Sharing out the kinetic energy in H₆⁵⁺ as a crossed double fork

Nucleus 1 (charge 1) is at (0,0,0.4); nucleus 2 (charge 1) is at (0,0,−0.4); nuclei 3,4 (charge 1) are at height z = 1.6, 0.5 from the z axis, at azimuths 0° and 180°; nuclei 5,6 (charge 1) are at height z = −1.6, 0.5 from the z axis, at azimuths 90° and 270°. They are held fixed. An electron in ℝ³, at distances r₁, …, r₆ from them, has H = −½Δ − 1/r₁ − … − 1/r₆ in atomic units. How well do fragments of fewer than 6 nuclei bound its ground energy E from below?

Bounds are rounded outwards (lower ones down, upper ones up). Gaps, and the percentages of them closed, come from the printed bounds.

The point group D₂d makes the sites within {1,2} and {3–6} equivalent. The distances are
site | to 1 | to 2 | to 3 | to 4 | to 5 | to 6
1 | 0 | 0.8 | 1.3 | 1.3 | 2.06 | 2.06
3 | 1.3 | 2.06 | 0 | 1 | 3.28 | 3.28

If H is an average of Hamiltonians with charges on fewer sites, E is at least the average of their ground energies, since H's ground state is a trial state for each of these fragments. If each fragment's weight is shared among its images under D₂d, it's enough to match the total charges 2 on {1,2} and 4 on {3–6}. Single atoms do best with charge 6 each and the weights 1/3 and 2/3, which gives E ≥ −18. For more sites, a search with linear programs picks weights, and charges in steps of 0.5. Beyond pairs it skips some sets of sites, favouring the most spread out. Pairs are certified in spheroidal coordinates, larger fragments by Birman–Schwinger.

With nearest-neighbour pairs:
−½Δ − 3/r₁ − 3/r₂ (sites 0.8 apart) ≥ −9.119, weight 1/3
−½Δ − 3/r₃ − 3/r₄ (sites 1 apart) ≥ −8.199, weight 2/3
The charges add up: (1/3)(6) = 2 on {1,2}; (2/3)(6) = 4 on {3–6}. So E ≥ −(1/3)(9.119) − (2/3)(8.199) ≥ −8.506.

With all pairs:
−½Δ − 3/r₁ − 3/r₅ (sites 2.06 apart) ≥ −6.050, weight 2/3
−½Δ − 3/r₃ − 3/r₅ (sites 3.28 apart) ≥ −5.422, weight 1/3
The charges add up: (2/3)(3) = 2 on {1,2}; (2/3)(3) + (1/3)(6) = 4 on {3–6}. So E ≥ −(2/3)(6.050) − (1/3)(5.422) ≥ −5.841.

With triples:
−½Δ − 1/r₁ − 2/r₂ − 2/r₃ (sites 0.8, 1.3, 2.06 apart) ≥ −4.418, weight 1/9
−½Δ − 1.5/r₁ − 1.5/r₃ − 2/r₅ (sites 1.3, 2.06, 3.28 apart) ≥ −3.401, weight 2/9
−½Δ − 2/r₁ − 2/r₃ − 2.5/r₅ ≥ −4.966, weight 2/3
The charges add up: (1/9)(3) + (2/9)(1.5) + (2/3)(2) = 2 on {1,2}; (1/9)(2) + (2/9)(3.5) + (2/3)(4.5) = 4 on {3–6}. So E ≥ −(1/9)(4.418) − (2/9)(3.401) − (2/3)(4.966) ≥ −4.558.

With quadruples:
−½Δ − 1/r₁ − 1.5/r₂ − 2/r₃ − 2/r₅ (sites 0.8, 1.3, 2.06, 2.06, 1.3, 3.28 apart) ≥ −4.910, weight 1/2
−½Δ − 1.5/r₁ − 1.5/r₃ − 1/r₅ − 1.5/r₆ (sites 1.3, 2.06, 2.06, 3.28, 3.28, 1 apart) ≥ −3.623, weight 1/2
The charges add up: (1/2)(2.5) + (1/2)(1.5) = 2 on {1,2}; (1/2)(4) + (1/2)(4) = 4 on {3–6}. So E ≥ −(1/2)(4.910) − (1/2)(3.623) ≥ −4.267.

All 6 nuclei together, with 16 Sturmian shells each, give −4.0529 ≤ E ≤ −4.0503 in 3.6 s. Gaps are measured from −4.0503.
fragments | site sets tried | lower | gap/(−E) | previous gap closed | added time
atoms | 2 | −18 | 344% | – | –
nearest-neighbour pairs | 2 | −8.506 | 110% | 68% | 0.2 s
all pairs | 5 | −5.841 | 44% | 60% | 0.3 s
triples | 4 | −4.558 | 13% | 72% | 11 s
quadruples | 5 | −4.267 | 5.4% | 57% | 15 s

By weight, the chosen pairs are 2.47 apart, against 1.96 over all 15 pairs. Searching again without one pair and its equivalents takes −5.841 to −6.767 for {3,5} and −6.640 for {1,5}. The pair bound lets each fragment choose its own state, with these uncertified moments:
state | ⟨−½Δ⟩ | ⟨1/r⟩ at 1,2 | ⟨1/r⟩ at 3–6
{1,5}, charges 3, 3 | 4.16 | 1.70 | 1.70
{3,5}, charges 3, 3 | 4.47 | – | 1.65
all 6 | 1.2 | 1.30 | 0.665
On average they pay 4.26 of kinetic energy for 10.1 of attraction, where the real state pays 1.2 for 5.3.

The nuclei repel by at least 9.487, so the −8.506 from nearest-neighbour pairs, unlike the atoms' bound, puts this geometry above −0.5, the energy of hydrogen and 5 distant bare nuclei.